Critical couplings of the well r e^(−r) + 4e^(−4r), from Birman–Schwinger traces

In the continuum in three dimensions, H = −∇² − g v(r) (ħ = 1, mass ½), with v(r) = r e^(−r) + 4e^(−4r). Bound states with ℓ = 0 appear at couplings g₁ < g₂ < …. Bound the first two from the sums Tₙ = Σⱼ gⱼ⁻ⁿ, then repeat for v multiplied by e^(−r) and for v multiplied by r.

Bounds are rounded outwards (lower ones down, upper ones up). Percentages come from the printed numbers.

At zero energy the reduced radial function obeys f″ = −g v f. Starting from f(∞) = 1, it is regular when the Jost function D(g) = f(0) vanishes. In f = Σ(−g)ⁿfₙ, with f₀ = 1, each fₙ₊₁ is v fₙ integrated twice from infinity. With D = Σ(−g)ⁿdₙ:

v f₀ = r e^(−r) + 4e^(−4r)
f₁ = (2 + r)e^(−r) + e^(−4r)/4
d₁ = 2 + 1/4 = 9/4 = 2.25
v f₁ = (2r + r²)e^(−2r) + (8 + 17r/4)e^(−5r) + e^(−8r)
f₂ = (7/8 + r + r²/4)e^(−2r) + (97/250 + 17r/100)e^(−5r) + e^(−8r)/64
d₂ = 7/8 + 97/250 + 1/64 = 10229/8000 = 1.278625
v f₂ = (7r/8 + r² + r³/4)e^(−3r) + (7/2 + 1097r/250 + 117r²/100)e^(−6r) + (194/125 + 1113r/1600)e^(−9r) + e^(−12r)/16
f₃ = (53/324 + 65r/216 + r²/6 + r³/36)e^(−3r) + (15473/108000 + 323r/2250 + 13r²/400)e^(−6r) + (20479/972000 + 371r/43200)e^(−9r) + e^(−12r)/2304
d₃ = 53/324 + 15473/108000 + 20479/972000 + 1/2304 = 2553263/7776000 ≈ 0.3283517
d₄ ≈ 0.04786382, d₅ ≈ 0.004487829, d₆ ≈ 0.0002930785

Decimals are shown rounded, and later steps use unrounded values. D is the determinant Π(1 − g/gⱼ) of a positive kernel, so T₁ = d₁, T₂ = d₁T₁ − 2d₂, and so on by Newton's identities:

T₂ = 81/16 − 10229/4000 = 10021/4000 = 2.50525
T₃ = 90189/16000 − 92061/32000 + 2553263/2592000 = 485347/129600 ≈ 3.744961
T₄ ≈ 8.426163 − 3.203275 + 0.7387914 − 0.1914553 ≈ 5.770224
T₅ ≈ 8.931951, T₆ ≈ 13.83703

Positivity means Tₙ^(−1/n) < g₁ < Tₙ₋₁/Tₙ. By Bonferroni's inequalities, the first zero of D cut off at order n is a lower bound for odd n and an upper one for even n. A validated node count gives 0.645399959 < g₁ < 0.645399960, and brackets give each printed bound's relative error, from the middle of that interval.

n | Tₙ^(−1/n) | Tₙ₋₁/Tₙ | zero at order n
1 | 0.444 (31%) | none | 0.444 (31%)
2 | 0.631 (2.2%) | 0.899 (39%) | none
3 | 0.6439 (0.23%) | 0.669 (3.7%) | 0.6376 (1.2%)
4 | 0.64521 (0.029%) | 0.6491 (0.57%) | 0.64591 (0.079%)
5 | 0.645372 (0.0043%) | 0.64603 (0.098%) | 0.645378 (0.0034%)
6 | 0.6453958 (0.00064%) | 0.64552 (0.019%) | 0.64540063 (0.00010%)

Four traces also define a 2×2 Ritz problem, (T₁ − gT₂)(T₃ − gT₄) = (T₂ − gT₃)², or g² − 8.352568g + 4.986773 = 0. Its roots G₁ ≈ 0.64718 and G₂ ≈ 7.7054 give g₁ ≤ 0.6472, 2.1 times closer than T₃/T₄, and g₂ ≤ 7.71. Taking G₂⁻⁴ ≈ 0.000284 out of T₄ raises that trace's bound from 0.6452111 to g₁ ≥ 0.6452190, which removes 4.2% of its error. Taking G₁⁻² ≈ 2.3875 out of T₂ gives g₂ ≥ 2.91, which is 17% below the node count's g₂ ≈ 3.5239.

For v multiplied by e^(−r):
v f₀ = r e^(−2r) + 4e^(−5r)
f₁ = (1/4 + r/4)e^(−2r) + 4e^(−5r)/25
d₁ = 1/4 + 4/25 = 41/100 = 0.41
v f₁ = (r/4 + r²/4)e^(−4r) + (1 + 29r/25)e^(−7r) + 16e^(−10r)/25
f₂ = (7/512 + r/32 + r²/64)e^(−4r) + (233/8575 + 29r/1225)e^(−7r) + 4e^(−10r)/625
d₂ = 7/512 + 233/8575 + 4/625 = 5185489/109760000 ≈ 0.04724389
d₃ ≈ 0.002476496, d₄ ≈ 0.00007359074
T₂ = 1681/10000 − 5185489/54880000 = 4039839/54880000 ≈ 0.07361223
T₃ ≈ 0.03018101 − 0.01936999 + 0.007429489 ≈ 0.01824051
T₄ ≈ 0.007478608 − 0.003477728 + 0.001015364 − 0.0002943630 ≈ 0.004721881
Then g² − 39.89006g + 138.5047 = 0, so 3.8149 ≤ g₁ ≤ 3.843 and, from T₂, 13.0 ≤ g₂ ≤ 36.1.

For v multiplied by r:
v f₀ = r²e^(−r) + 4r e^(−4r)
f₁ = (6 + 4r + r²)e^(−r) + (1/8 + r/4)e^(−4r)
d₁ = 6 + 1/8 = 49/8 = 6.125
v f₁ = (6r² + 4r³ + r⁴)e^(−2r) + (24r + 129r²/8 + 17r³/4)e^(−5r) + (r/2 + r²)e^(−8r)
f₂ = (57/8 + 21r/2 + 27r²/4 + 2r³ + r⁴/4)e^(−2r) + (7143/12500 + 999r/625 + 849r²/1000 + 17r³/100)e^(−5r) + (7/2048 + r/64 + r²/64)e^(−8r)
d₂ = 57/8 + 7143/12500 + 7/2048 = 49279091/6400000 ≈ 7.699858
d₃ ≈ 4.115125, d₄ ≈ 1.216112
T₂ = 2401/64 − 49279091/3200000 = 70770909/3200000 ≈ 22.11591
T₃ ≈ 135.4599 − 47.16163 + 12.34538 ≈ 100.6437
T₄ ≈ 616.4426 − 170.2894 + 25.20514 − 4.864449 ≈ 466.4939
Then g² − 3.362611g + 0.6780575 = 0, so 0.215174 ≤ g₁ ≤ 0.21546 and, from T₂, 1.32 ≤ g₂ ≤ 3.15.

In these two cases node counts give g₁ ≈ 3.8182 and 0.215195, and g₂ ≈ 15.768 and 1.5338, so g₂/g₁ goes from 5.46 to 4.13 and 7.13. Bargmann's 1/T₁ now falls short of g₁ by 36% and 24%, and T₂^(−1/2) by 3.5% and 1.2%.